Gap of an XYZ ferromagnet at its factorizing field on the ruby lattice 3.4.6.4

Spins ½ sit on the ruby lattice 3.4.6.4 (each site has 2 hexagon bonds and 2 triangle bonds). H sums a term h over the bonds: P + 2Q on hexagon bonds and (1/2)P + Q on triangle bonds, where P projects on 2|↑↑⟩ − 3|↓↓⟩ and Q on the singlet. Bound the least nonzero level Δ in the limit of large tori.

All bounds are rounded outwards (lower ones down, upper ones up). The percentage width comes from the printed bounds.

In Pauli matrices, h = 3/4 − (19/26)XX′ − (7/26)YY′ − (1/4)ZZ′ − (5/52)(Z + Z′) on hexagon bonds and h = 3/8 − (19/52)XX′ − (7/52)YY′ − (1/8)ZZ′ − (5/104)(Z + Z′) on triangle bonds. The two uniform products of |↑⟩ ± (√6/3)|↓⟩ have zero energy, and overlap by 1/5 per site.

Upper bounds. Call one ground state's spin 0 and the orthogonal spin 1. Then h on hexagon bonds gives 01 the energy 19/13 and 11 the energy 1/13, with amplitude −7/13 for 01 ↔ 10 and −√6/13 for 01 ↔ 11; h on triangle bonds gives 01 the energy 19/26 and 11 the energy 1/26, with amplitude −7/26 for 01 ↔ 10 and −√6/26 for 01 ↔ 11. Waves of a few flips become orthogonal to both ground states on large tori. One flip spread evenly over all sites costs 2 × 12/13 + 2 × 6/13 = 36/13. The normalized uniform waves of one flip, two on hexagon bonds and two on triangle bonds have the matrix [[36/13,−2√6/13,−√6/13], [−2√6/13,77/13,0], [−√6/13,0,177/26]], whose lowest level gives Δ ≤ 2.72. Bloch waves of all configurations within 1, 2 moves of one flip (18, 74 per cell, 0.06 s) give 2.72, 2.71, and 97.8% of the best one's weight is on single flips. Allowing up to 4 moves gains nothing in the first 3 digits.

Lower bounds come from H² ≥ γH. In H², products of disjoint bonds are ≥ 0, and adjacent ones obey {h,h′} ≥ −c(h + h′), with c set by the worse parity sector of three spins:
hexagon then hexagon, on ↓↑↑, ↑↓↑, ↑↑↓, ↓↓↓: h + h′ = [[17,−13,0,−6], [−13,26,−13,0], [0,−13,17,−6], [−6,0,−6,18]]/13, {h,h′} = [[104,−221,205,−132], [−221,338,−221,156], [205,−221,104,−132], [−132,156,−132,162]]/169, c = 101/221
hexagon then triangle, on ↓↑↑, ↑↓↑, ↑↑↓, ↓↓↓: h + h′ = [[30,−26,0,−6], [−26,39,−13,0], [0,−13,21,−12], [−6,0,−12,27]]/26, {h,h′} = [[104,−221,205,−132], [−221,338,−221,156], [205,−221,104,−132], [−132,156,−132,162]]/338, c = 0.3257 ≤ 0.326
triangle then triangle, on ↓↑↑, ↑↓↑, ↑↑↓, ↓↓↓: h + h′ = [[17,−13,0,−6], [−13,26,−13,0], [0,−13,17,−6], [−6,0,−6,18]]/26, {h,h′} = [[104,−221,205,−132], [−221,338,−221,156], [205,−221,104,−132], [−132,156,−132,162]]/676, c = 101/442
Also h ≤ h² ≤ 2h on hexagon bonds and (1/2)h ≤ h² ≤ h on triangle bonds. So the weakest bonds, the triangle ones, are left with γ = 1/2 − 4 × 0.326 − 2 × 101/442 ≈ −1.3, which proves nothing.

Knabe's argument squares the star of bonds at each site, which counts each adjacent pair once and each h² twice. The star of 4 has gap ≥ 0.662. Then the weakest bonds, the hexagon ones, are left with γ = 0.662 + 0.662 − 2 ≈ −0.68, which proves nothing.
The triangles of bonds have gap 21/26. Square each instead, correct the count of h², and pay c for the adjacent pairs left over. Then the weakest bonds, the hexagon ones, are left with γ = 1 − 4 × 0.326 − 2 × 101/221 ≈ −1.2, which proves nothing.

A semidefinite program instead splits H² − γH, sharing out its nearby products and each P and Q among clusters so that every cluster's operator is ≥ 0:
clusters added | shapes so far | unknown weights | Δ ≥ | seconds
three connected sites | 4 | 12 | fails (≈ −0.15) | 0.02
a site with its neighbours and all their mutual bonds | 5 | 24 | 1.02 | 0.06
loops of 3, 4 and 6 sites | 7 | 36 | 1.63 | 0.1
all connected sets of 4 | 16 | 113 | 1.65 | 0.2
all connected sets of 5 | 42 | 484 | 2.23 | 1
Without the products of disjoint bonds, the last row would give 0.991.

So 2.23 ≤ Δ ≤ 2.71, a width of 18% of the upper bound.